Six protons and seven neutrons in the 0g9/2 shell with an attraction in J = 2 pairs alone: bounds on the lowest T = 1/2 level

Six protons and seven neutrons occupy one j = 9/2 orbit, a finite basis of 20 states. In MeV,
H = −n₂,
where n_J counts the pairs of angular momentum J = 0, …, 9 (isospin 1 for even J, 0 for odd). The lowest level thus has as many J = 2 pairs as its quantum numbers permit. Bound E, the lowest of the 805 levels with isospin T = 1/2 and any total spin I.

Bounds are rounded outwards (lower ones down, upper ones up), and the certificate's collected terms down. Gaps and percentages come from the printed numbers.

⟨H⟩ depends only on the mean n_J ≥ 0, so minimizing it under any conditions that every state obeys bounds E from below. There are 13·12/2 = 78 pairs, so E ≥ 78·(−1) = −78. Written as a sum over pairs, T² fixes Y = n₀ + n₂ + n₄ + n₆ + n₈ at T(T + 1)/2 + 3·13·11/8 = 54. These sum rules give −54.00, at n₁ = 24 and n₂ = 54.

The square of the rank-k multipole operator (k = 1, …, 9) can't be negative. Recoupled into pairs, it is G_k = 13 + 2 Σ R_k(J) n_J ≥ 0, with R_k(J) = −10(−1)^J{9/2 9/2 J; 9/2 9/2 k} (a 6j symbol). The isovector one (k ≥ 1) is G′_k = 39 + 2 (Σ_(J even) − 3 Σ_(J odd)) R_k(J) n_J ≥ 0. The seven holes form pairs too. In a channel of w = 2J + 1 (singlet) or 3(2J + 1) (triplet) states, reordering the operators counts h_J = n_J + w(1 − 2·13/20) ≥ 0 of them, so n₀ ≥ 9/10, n₁ ≥ 9/10, n₂ ≥ 9/2, n₃ ≥ 21/10, n₄ ≥ 81/10, n₅ ≥ 33/10, n₆ ≥ 117/10, n₇ ≥ 9/2, n₈ ≥ 153/10 and n₉ ≥ 57/10. The SO(5) quasi-spin Casimir gives n₀ = [(13 − v)(13 − v)/4 + t(t + 1) − 3/4]/10 at seniority v and reduced isospin t. State counting allows (v, t) = (1, 1/2), (3, 3/2), (3, 1/2), (5, 3/2), (5, 1/2) and (7, 1/2), with n₀ = 18/5, 14/5, 5/2, 19/10, 8/5 and 9/10, so n₀ ≤ 18/5.

Of these 29 inequalities the minimum violates 17. Each step imposes the violated one that raises the bound most. Only the closest runners-up are named, and bounds come from the unrounded minima.
1. G′₉ = 39 − (92378 n₀ + 226746 n₁ + 50388 n₂ + 81396 n₃ + 11628 n₄ + 11628 n₅ + 969 n₆ + 513 n₇ + 19 n₈ + 3 n₉)/46189 is −138 there. Imposing G′₉ ≥ 0 gives E ≥ −35.75, at n₂ ≈ 35.74, n₈ ≈ 18.26 and n₉ = 24. In its place, G₁ (which was −128) would give −38.02, n₈ ≥ 153/10 would give −38.70 and n₆ ≥ 117/10 would give −42.30.
2. G₉ = 13 − (92378 n₀ − 75582 n₁ + 50388 n₂ − 27132 n₃ + 11628 n₄ − 3876 n₅ + 969 n₆ − 171 n₇ + 19 n₈ − n₉)/46189 is −26.0 there. Imposing G₉ ≥ 0 gives E ≥ −17.87, at n₂ ≈ 17.86, n₃ ≈ 8.91, n₅ ≈ 15.09 and n₈ ≈ 36.14. In its place, n₁ ≥ 9/10 would give −31.70, n₃ ≥ 21/10 would give −32.35 and G₆ (which was −24) would give −33.28.
3. Imposing n₄ ≥ 81/10 gives E ≥ −16.00, at n₂ ≈ 15.99, n₃ ≈ 8.91, n₄ = 81/10, n₅ ≈ 15.09 and n₈ ≈ 29.91. In its place, n₀ ≥ 9/10 would give −16.22.
4. Imposing n₀ ≥ 9/10 gives E ≥ −14.35, at n₀ = 9/10, n₂ ≈ 14.34, n₃ ≈ 8.91, n₄ = 81/10, n₅ ≈ 15.09 and n₈ ≈ 30.66. In its place, n₆ ≥ 117/10 would give −15.78.
5. Imposing n₆ ≥ 117/10 gives E ≥ −14.13, at n₀ = 9/10, n₂ ≈ 14.12, n₃ ≈ 8.91, n₄ = 81/10, n₅ ≈ 15.09, n₆ = 117/10 and n₈ ≈ 19.18. In its place, G₃ (which was −7.0) would give −14.25.
6. Imposing n₁ ≥ 9/10 gains nothing, but moves the minimum to n₀ = 9/10, n₁ = 9/10, n₂ ≈ 14.12, n₃ ≈ 6.13, n₄ = 81/10, n₅ ≈ 16.97, n₆ = 117/10 and n₈ ≈ 19.18.
7. Imposing n₇ ≥ 9/2 gains nothing, but moves the minimum to n₀ = 9/10, n₁ = 9/10, n₂ ≈ 14.12, n₃ ≈ 6.85, n₄ = 81/10, n₅ ≈ 11.75, n₆ = 117/10, n₇ = 9/2 and n₈ ≈ 19.18.
8. Imposing n₉ ≥ 57/10 gains nothing, but moves the minimum to n₀ = 9/10, n₁ = 9/10, n₂ ≈ 14.12, n₃ ≈ 7.80, n₄ = 81/10, n₅ ≈ 5.10, n₆ = 117/10, n₇ = 9/2, n₈ ≈ 19.18 and n₉ = 57/10.
9. G₃ = 13 − (6006 n₀ + 4550 n₁ + 2093 n₂ − 555 n₃ − 2429 n₄ − 2709 n₅ − 1120 n₆ + 1568 n₇ + 2940 n₈ − 1764 n₉)/3003 is −0.826 there. Imposing G₃ ≥ 0 gives E ≥ −14.12, at n₀ = 9/10, n₁ = 9/10, n₂ ≈ 14.11, n₃ ≈ 7.80, n₄ = 81/10, n₅ ≈ 5.10, n₆ ≈ 12.31, n₇ = 9/2, n₈ ≈ 18.57 and n₉ = 57/10. In its place, G₁ (which was −16) would give no gain.
10. G₁ = 13 − (198 n₀ + 190 n₁ + 174 n₂ + 150 n₃ + 118 n₄ + 78 n₅ + 30 n₆ − 26 n₇ − 90 n₈ − 162 n₉)/99 is −17.2 there. Imposing G₁ ≥ 0 gives E ≥ −14.06, at n₀ = 9/10, n₁ ≈ 3.83, n₂ ≈ 14.06, n₄ = 81/10, n₅ ≈ 2.49, n₆ ≈ 15.17, n₇ = 9/2, n₈ ≈ 15.77 and n₉ ≈ 13.18. In its place, G₆ (which was −5.1) would give −14.07.
11. G′₁ = 39 − (198 n₀ − 570 n₁ + 174 n₂ − 450 n₃ + 118 n₄ − 234 n₅ + 30 n₆ + 78 n₇ − 90 n₈ + 486 n₉)/99 is −27.7 there. Imposing G′₁ ≥ 0 gives E ≥ −12.67, at n₀ = 9/10, n₁ ≈ 2.636, n₂ ≈ 12.665, n₄ = 81/10, n₅ ≈ 7.103, n₆ ≈ 12.525, n₇ = 9/2, n₈ ≈ 19.810 and n₉ ≈ 9.761. In its place, G′₂ (which was −7.0) would give −13.67.
12. G₆ = 13 + (858 n₀ + 130 n₁ − 416 n₂ − 160 n₃ + 328 n₄ + 104 n₅ − 365 n₆ + 247 n₇ − 75 n₈ + 9 n₉)/429 is −0.0915 there. Imposing G₆ ≥ 0 gives E ≥ −12.66, at n₀ = 9/10, n₁ ≈ 2.64, n₂ ≈ 12.66, n₄ ≈ 8.15, n₅ ≈ 7.10, n₆ ≈ 12.47, n₇ = 9/2, n₈ ≈ 19.83 and n₉ ≈ 9.76. In its place, n₃ ≥ 21/10 would give −12.67.
13. Imposing n₃ ≥ 21/10 gives E ≥ −12.46, at n₀ = 9/10, n₁ ≈ 1.94, n₂ ≈ 12.46, n₃ = 21/10, n₄ ≈ 8.84, n₅ ≈ 5.29, n₆ = 117/10, n₇ ≈ 4.68, n₈ ≈ 20.10 and n₉ ≈ 9.99.
Now all 29 hold, and G′₉, n₄ ≥ 81/10, n₁ ≥ 9/10, n₇ ≥ 9/2 and n₉ ≥ 57/10 are no longer tight. For a certificate, subtract the conditions with rounded multipliers, collect terms, and give all 78 pairs the lowest coefficient:
H ≥ H − 0.1842 G₉ − 0.378 h₀ − 0.3441 h₆ − 0.1032 G₃ − 0.172 G₁ − 0.04073 G′₁ − 0.3285 G₆ − 0.2197 h₃ − 0.1142 (Y − 54)
≥ −0.8369 − 0.1490 n₀ − 0.1491 n₁ − 0.1489 n₂ − 0.1490 n₃ − 0.1490 n₄ − 0.1490 n₅ − 0.1490 n₆ − 0.1491 n₇ − 0.1491 n₈ − 0.1491 n₉
≥ −0.8369 − 78·0.1491 ≥ −12.47. The unrounded certificate, which isn't printed, proves the stronger −12.46.
Leaving out one group at a time, the linear program falls to −17.13 without the odd-rank G_k, to −14.00 without the hole pairs, to −12.96 without the G′_k and to −12.67 without the even-rank G_k, and can spare seniority.

Trial states in this sector bound E from above. The one of seniority 1, with n_J ≈ 3.60, 1.31, 5.73, 3.05, 10.31, 4.80, 14.89, 6.55, 19.47, 8.29, gives E ≤ −5.72. The best T = 1/2 vector in 1,519 determinants (0.2 s), with n_J ≈ 0.93, 1.43, 9.34, 3.02, 10.23, 5.08, 13.37, 6.19, 20.12, 8.29, gives E ≤ −9.33. The best vector's excess of 3.14 MeV over −12.47 comes from the certificate's terms (multiplier times value in the unrounded state), led by 0.3285·3.01 for G₆ (31%), 0.3441·1.67 for h₆ (18%), 0.1842·2.65 for G₉ (16%), 0.04073·11.2 for G′₁ (15%) and 0.1032·2.81 for G₃ (9%).

For O of the form a†a†a† (T1) or a†a†a (T2), the three-body terms of O†O + OO† ≥ 0 cancel, which leaves 49 matrix conditions on the n_J, of size ≤ 10. Step 13 violates 18, above all T2 at rank 15/2 and isospin 1/2. That one implies 3 n₀ + 29 n₁ − 65 n₂ + 9 n₃ + 68 n₄ + 22 n₅ − 19 n₆ + 22 n₇ − 9 n₈ + 14 n₉ ≥ 0, where step 13 has −175, and this cut alone gives −11.37. With all 49, a minimum (uncertified) has n_J ≈ 0.90, 1.82, 10.39, 2.81, 10.20, 4.82, 12.64, 5.19, 19.86, 9.37.
conditions | E ≥ | gap | time
sum rules | −54.00 | 1341% | <1 ms
linear program | −12.46 | 94% | 4 ms
+ T1 | −12.46 | 94% | 40 ms
+ T2 | −10.39 | 32% | 90 ms
Gaps to the upper bound are shares of the 3.33 MeV of binding below −6.00, the mean energy of all T = 1/2 states. So −10.39 ≤ E ≤ −9.33 MeV, with the lower bound from the T2 row, whose own certificate isn't printed.

At fixed I, Σ J(J + 1) n_J is fixed too, and each spin gets its own two lower bounds and upper bound. Here are eight of them.
I | levels | linear program | + T1, T2 | E ≤
1/2 | 15 | −12.46 | −10.39 | −8.42
3/2 | 32 | −12.44 | −10.39 | −8.76
5/2 | 45 | −12.40 | −10.39 | −9.25
7/2 | 55 | −12.35 | −10.37 | −9.33
9/2 | 65 | −12.29 | −10.34 | −9.15
11/2 | 69 | −12.21 | −10.27 | −9.32
13/2 | 71 | −12.12 | −10.17 | −9.17
15/2 | 71 | −12.02 | −10.05 | −8.95
The lowest T = 1/2 level lies at or below −9.33. Run on all 23 possible spins, listed or not, the linear program leaves I ≤ 31/2 for it, the least bound among the rest being −9.31 at I = 33/2. Adding T1 and T2 leaves I ≤ 21/2, the least bound among the rest being −9.31 at I = 33/2, where only the linear program was run.